How much do the electrons of Gd⁴²⁺ repel?

Gd⁴²⁺ (titanium-like gadolinium) has 22 electrons and a fixed nucleus, with H = Σᵢ(−½∇ᵢ² − 64/rᵢ) + W (continuum, nonrelativistic, atomic units), where W sums 1/rᵢⱼ over 231 pairs. Bound ⟨W⟩ and ⟨Σ1/rᵢ⟩ in an exact ground state, of energy E.

Bounds are rounded outwards (lower ones down, upper ones up). The gap and percentages come from the printed numbers.

The Hartree–Fock determinant [Ar] 3d⁴ ⁵D gives E ≤ −9427. So for any number t, a lower bound L on H + tW gives, in the ground state, t⟨W⟩ ≥ L − E ≥ L + 9427. Smearing the 22 electrons to Gaussians of width s lowers their repulsion, and their difference from a screening charge (charges q shaped like exp(−r²/a²)) has a positive Coulomb energy. Dropping that square gives Onsager's inequality W ≥ Σᵢu(rᵢ) − D, with u(r) = maxₛ[Σq erf(r/√(a² + s²))/r − 1/(√(2π)s)] and D = ΣΣqq′/√(π(a² + a′²)). That leaves independent electrons, whose lowest levels we add up. At t = 0, (q, a) = (1.9, 0.024), (6.7, 0.071), (13.2, 0.2) gives D ≤ 1462.17 (the unrounded sum of self-energies near 60.0, 252, 348 and cross terms near 192, 140, 470). At a few radii, with one term for each Gaussian and the smeared electron's self-energy last, adding the terms as rounded:

r | best s | u(r) | screened charge 64 − ru
0.01 | 0.016 | 71 + 103 + 74 − 25 = 223 | 61.8
0.02 | 0.018 | 62 + 101 + 74 − 22 = 215 | 59.7
0.05 | 0.027 | 36.1 + 86.8 + 72.3 − 14.8 = 180.4 | 55.0
0.1 | 0.044 | 18.9 + 60.9 + 67.3 − 9.1 = 138.0 | 50.2
0.2 | 0.079 | 9.5 + 33.2 + 53.6 − 5.0 = 91.3 | 45.7
0.5 | 0.22 | 3.79 + 13.37 + 25.94 − 1.81 = 41.29 | 43.4

Lower bounds on the filled levels of −½∇² − 64/r + u are 1s² −1838.16, 2s² −367.15, 2p⁶ −355.64, 3s² −137.05, 3p⁶ −132.19, 3d⁴ −123.62, so E ≥ −8106.18 − 1462.17 ≥ −9569. That gap, 142 or 1.5% of the upper bound's size, gets divided by t, so t can't be small, while a large t distorts the atom.

The ground state's kinetic energy is |E| (virial theorem), so rescaling it gives the sharper 2|E| − t⟨W⟩ ≤ 2√(|E||L|). As |E| − √(|E||L|) grows with |E| here, 9427 may stand for |E|. The table shows both versions.

t | L | ⟨W⟩, plain | ⟨W⟩, rescaled
−1 | −10923 | ≤ 1496 | ≤ 1441
−0.95 | −10852 | ≤ 1500 | ≤ 1448
−0.7 | −10499 | ≤ 1532 | ≤ 1491
−0.5 | −10225 | ≤ 1596 | ≤ 1564
−0.2 | −9826 | ≤ 1995 | ≤ 1975
0.2 | −9319 | ≥ 540 | ≥ 541
0.5 | −8957 | ≥ 940 | ≥ 952
0.7 | −8725 | ≥ 1002 | ≥ 1022
1 | −8391 | ≥ 1036 | ≥ 1066
1.5 | −7875 | ≥ 1034 | ≥ 1081
2 | −7417 | ≥ 1005 | ≥ 1065

At t = −1, the repulsion is gone, and L = −64²(2/2 + 8/8 + 12/18). Hence ⟨W⟩ ≤ 2(9427 − √(9427 × 10923))/(−1) ≤ 1441.

At t = 1.5, with u and D multiplied by 2.5, (q, a) = (2.1, 0.026), (7.1, 0.084), (12.5, 0.29) gives 2.5D ≤ 2866.95 (the unrounded sum of self-energies near 169, 599, 537 and cross terms near 478, 254, 829) and, per electron, the lower bounds 1s² −1598.64, 2s² −203.57, 2p⁶ −180.69, 3s² −36.74, 3p⁶ −29.53, 3d⁴ −17.06, so H + tW ≥ −5007.46 − 2866.95 ≥ −7875. Hence ⟨W⟩ ≥ 2(9427 − √(9427 × 7875))/1.5 ≥ 1081.

So 1081 ≤ ⟨W⟩ ≤ 1441, around the determinant's 1392. The width is 26% of that value and 2.5 times the energy gap, and rescaling removed 22% of the plain interval. The virial theorem also gives 64⟨Σ1/rᵢ⟩ = ⟨W⟩ + 2|E|, so ⟨Σ1/rᵢ⟩ is between (1081 + 18854)/64 ≥ 311.4 and (1441 + 19138)/64 ≤ 321.6. The determinant has 2 × 63.47 + 2 × 14.88 + 6 × 14.87 + 2 × 5.96 + 6 × 5.89 + 4 × 5.81 ≈ 316.4, subshell by subshell. The ratio of repulsion to nuclear attraction, ⟨W⟩/(⟨W⟩ + 2|E|), lies between 0.053 and 0.072.